Weighted clusters for the spin-1/2 Heisenberg model in a field on the stacked kagome lattice, J = (1, 1), h = 2

Spins 1/2 sit on the infinite stacked kagome lattice (identical layers directly above each other). Its 3D cell has three sites (A1 to A3), and A2(0,1,0) is A2 shifted by (0,1,0) cells. Each cell's nine bonds form two symmetry classes:
class 1, J₁ = 1: A1–A2, A1–A2(0,1,0), A1–A3, A1–A3(−1,1,0), A2–A3, A2–A3(−1,0,0) (in a layer, making sheets)
class 2, J₂ = 1: A1–A1(0,0,1), A2–A2(0,0,1), A3–A3(0,0,1) (between layers, making chains)
H = Σ J Sᵢ·Sⱼ − h Σ Sᶻᵢ counts each bond once, with h = 2 and ħ = 1. Bound the ground-state energy per site, e.

Bounds are rounded outwards (lower ones down, upper ones up). Unless stated otherwise, gaps and percentages come from the printed numbers.

Let c₁, c₂ be the means of ⟨S·S⟩ over each class and m that of ⟨Sᶻ⟩ over the sites. Then e = 2c₁ + c₂ − 2m. Let each bond take the field (1/3)|J| from each end. One bond splits by its total Sᶻ, with levels −0.75, 0.25, −1/12, 7/12. Term by term, e ≥ −3 × 0.75 = −2.2500.

Any state bounds e from above. These repeat a unit along the given cell vectors, perhaps with commuting or disjoint gates on top, so that interval arithmetic can evaluate them on the infinite lattice.
optimized unit | repeated by | e ≤
six unentangled spins | (1,0,0) (0,1,0) (0,0,2) | −0.7 + 10⁻⁶
six spins with 18 commuting gates exp(−iθSᶻSᶻ), one a bond, in local axes | (1,0,0) (0,1,0) (0,0,2) | −0.7954
one 12-site cluster | (1,0,0) (0,1,2) (0,1,−2) | −0.7713
one 12-site cluster joined by four 3-site gates | (1,0,0) (0,1,2) (0,1,−2) | −0.8015

For Anderson's cluster bound, spread one cell's total couplings, 6 for c₁, 3 for c₂ and −6 for m, over the matching terms in a cluster, to make an operator W. Averaged over its symmetry copies, ⟨W⟩ = 3e in the ground state, so e ≥ λ/3 for its lowest eigenvalue λ. The weights can be tuned, and other terms added with weights that cancel over equivalent places, since neither changes that average. These are six of 42 clusters tried with tuned weights, each the best trade-off of bound and simplicity in its size range, except V, picked as a weaker contrast:
I, a class-1 triangle with two of its twelve neighbours: A1, A2, A3, A2(0,0,1), A2(0,0,−1)
II, A1 with its six neighbours: A1, A1(0,0,1), A1(0,0,−1), A2, A3, A2(0,1,0), A3(−1,1,0)
III, A1 with its six neighbours and two further sites: A1, A2, A3, A2(0,1,0), A3(−1,1,0), A1(0,0,1), A1(0,0,−1), A2(0,0,1), A2(0,0,−1)
IV, a class-2 bond with its ten neighbours: A1, A1(0,0,1), A1(0,0,−1), A1(0,0,2), A2, A3, A2(0,1,0), A2(0,0,1), A3(0,0,1), A2(0,1,1), A3(−1,1,0), A3(−1,1,1)
V, a square with six of its 14 neighbours and two further sites: A1, A2, A2(0,0,1), A1(0,0,1), A3, A3(0,0,1), A3(0,0,−1), A3(0,0,2), A1(0,0,−1), A2(0,0,−1), A1(0,0,2), A2(0,0,2)
VI, a class-2 bond with its ten neighbours and two further sites: A1, A1(0,0,1), A2, A2(0,0,1), A3, A3(0,0,1), A2(0,1,0), A2(0,1,1), A3(−1,1,0), A3(−1,1,1), A1(0,0,−1), A1(0,0,2), A2(0,0,−1), A3(0,0,−1)

The table has certified lower bounds on e, with the number of free weights in brackets. The gap is from a row's best bound to the best trial state's energy, relative to that energy's magnitude, 0.8015.
cluster | sites | bonds by class | equal weights | tuned weights | added pair terms | added three-site terms | gap | seconds
I | 5 | 3+2 | −1.3158 | −1.0442 (3) | −1.0369 (5) | −1.0342 (6) | 29% | 0.2
II | 7 | 6+2 | −1.3349 | −0.9619 (3) | −0.9554 (5) | −0.9535 (6) | 19% | 1
III | 9 | 8+4 | −1.1784 | −0.9498 (13) | −0.9338 (43) | −0.9174 (157) | 14% | 6
IV | 12 | 12+7 | −1.0220 | −0.9187 (5) | −0.9013 (15) | −0.8867 (48) | 11% | 11
V | 12 | 12+9 | −0.9584 | −0.9401 (3) | −0.9392 (9) | −0.9353 (39) | 17% | 8
VI | 14 | 15+9 | −1.0043 | −0.9115 (22) | −0.8921 (98) | not run | 11% | 38
On IV, tuned weights close 47% of the gap from −1.0220, added pair terms 7.9% and added three-site terms 6.6%.

Number the sites of IV from 1 to 12. Each row's terms share its weight evenly.
for | terms | equal weight | mean in a ground state of that W | tuned weight
c₁ | 1–5, 1–6, 1–7, 1–11, 2–8, 2–9, 2–10, 2–12 | 4 | −0.173 | 4.66
c₁ | 5–6, 7–11, 8–9, 10–12 | 2 | −0.209 | 1.34
c₂ | 1–2 | 3/7 | −0.423 | 1.25
c₂ | 1–3, 2–4 | 6/7 | −0.147 | 1.13
c₂ | 5–8, 6–9, 7–10, 11–12 | 12/7 | −0.378 | 0.62
m | 1, 2 | −1 | −0.013 | −3.06
m | 3, 4 | −1 | 0.465 | −0.56
m | 5, 6, 7, 8, 9, 10, 11, 12 | −4 | 0.137 | −2.38
Equal weights let m be −0.013 on site 1 but 0.465 on the equivalent site 3. Tuning gives these two terms the weights −1.5 and −0.28, and both means become 0.137 in a mixture of the tuned W's lowest states. For total Sᶻ = 0, 1, 2, 3, 4, W's lowest levels are −2.6690, −2.7552, −2.7568, −2.7479, −2.6054, and no other sector goes below the least of them. With these rounded weights, interval Cholesky factorization proves W ≥ −2.7569, so e ≥ −0.9190. The table's −0.9187 comes from a separate certificate, with the weights tuned to seven decimals.

That optimum still tells apart operators that the lattice makes equivalent. Added terms equalize the sets (a), (b) and (c) in turn, each the best of up to four tried, using six of the ten further free weights.
set | added terms | mean just before its turn | weight
(a) | SˣSˣ + SʸSʸ on 1–8, 1–9, 1–10, 1–12, 2–5, 2–6, 2–7, 2–11 | 0.083 | −0.31
(a) | SˣSˣ + SʸSʸ on 3–5, 3–6, 3–7, 3–11, 4–8, 4–9, 4–10, 4–12 | 0.094 | 1.32
(a) | SˣSˣ + SʸSʸ on 5–9, 6–8, 7–12, 10–11 | 0.048 | −1.01
(b) | Sᶻ₁Sᶻ₈, Sᶻ₁Sᶻ₉, Sᶻ₁Sᶻ₁₀, Sᶻ₁Sᶻ₁₂, Sᶻ₂Sᶻ₅, Sᶻ₂Sᶻ₆, Sᶻ₂Sᶻ₇, Sᶻ₂Sᶻ₁₁ | 0.058 | 0.87
(b) | Sᶻ₃Sᶻ₅, Sᶻ₃Sᶻ₆, Sᶻ₃Sᶻ₇, Sᶻ₃Sᶻ₁₁, Sᶻ₄Sᶻ₈, Sᶻ₄Sᶻ₉, Sᶻ₄Sᶻ₁₀, Sᶻ₄Sᶻ₁₂ | 0.048 | −0.27
(b) | Sᶻ₅Sᶻ₉, Sᶻ₇Sᶻ₁₂, Sᶻ₆Sᶻ₈, Sᶻ₁₀Sᶻ₁₁ | 0.009 | −0.6
(c) | Sᶻ₁Sᶻ₂ | −0.067 | 1.13
(c) | Sᶻ₂Sᶻ₄, Sᶻ₁Sᶻ₃ | −0.075 | −1.91
(c) | Sᶻ₅Sᶻ₈, Sᶻ₆Sᶻ₉, Sᶻ₇Sᶻ₁₀, Sᶻ₁₁Sᶻ₁₂ | −0.057 | 0.78
The eight earlier weights are now 5.32, 0.68, 1, 1.89, 0.11, −3.64, −0.21, −2.15. With this rounding, W ≥ −2.7073, so e ≥ −0.9025, a gain of 0.0165. With unrounded weights, the three steps bring 20.4%, 53.4% and 26.2% of the gain. The table's −0.9013 comes from a separate certificate, with all 15 free weights tuned to seven decimals.

The best lower bound is the table's entry for IV with added three-site terms, whose certificate isn't printed. So −0.8867 ≤ e ≤ −0.8015, which is 0.1015 to 0.1867 below the unentangled state's −0.7. Diagonalizing 12 sites with periods (1,0,1) (1,−1,−1) (0,1,−2) gives an uncertified −0.8068.
uncertified mean | optimum of cluster IV | best trial state | difference × coefficient in e
c₁ | −0.1540 | −0.1169 | 0.0742
c₂ | −0.2801 | −0.2407 | 0.0394
m | 0.1493 | 0.1635 | −0.0284
The last column adds up to 0.0852, which is cluster IV's gap.

Retuning cluster IV, without added terms, at other values of h gives these bounds, beside its uncertified means:
h | e ≥ | c₁ | c₂ | m
0.5 | −0.7865 | −0.18 | −0.40 | 0.03
1 | −0.8103 | −0.18 | −0.38 | 0.07
1.5 | −0.8569 | −0.18 | −0.33 | 0.11
2.5 | −0.9999 | −0.15 | −0.24 | 0.18
3 | −1.0989 | −0.12 | −0.21 | 0.22
4 | −1.3710 | 0.01 | −0.06 | 0.33
Used as a trial state at another h, the original ground state has energy e + (−m)(h − 2), which can't be below that row's bound. Since e ≤ −0.8015, h = 4 gives m ≤ (−1.3710 + 0.8015)/(−2) ≤ 0.285 and h = 0.5 gives m ≥ (−0.7865 + 0.8015)/1.5 ≥ 0.010.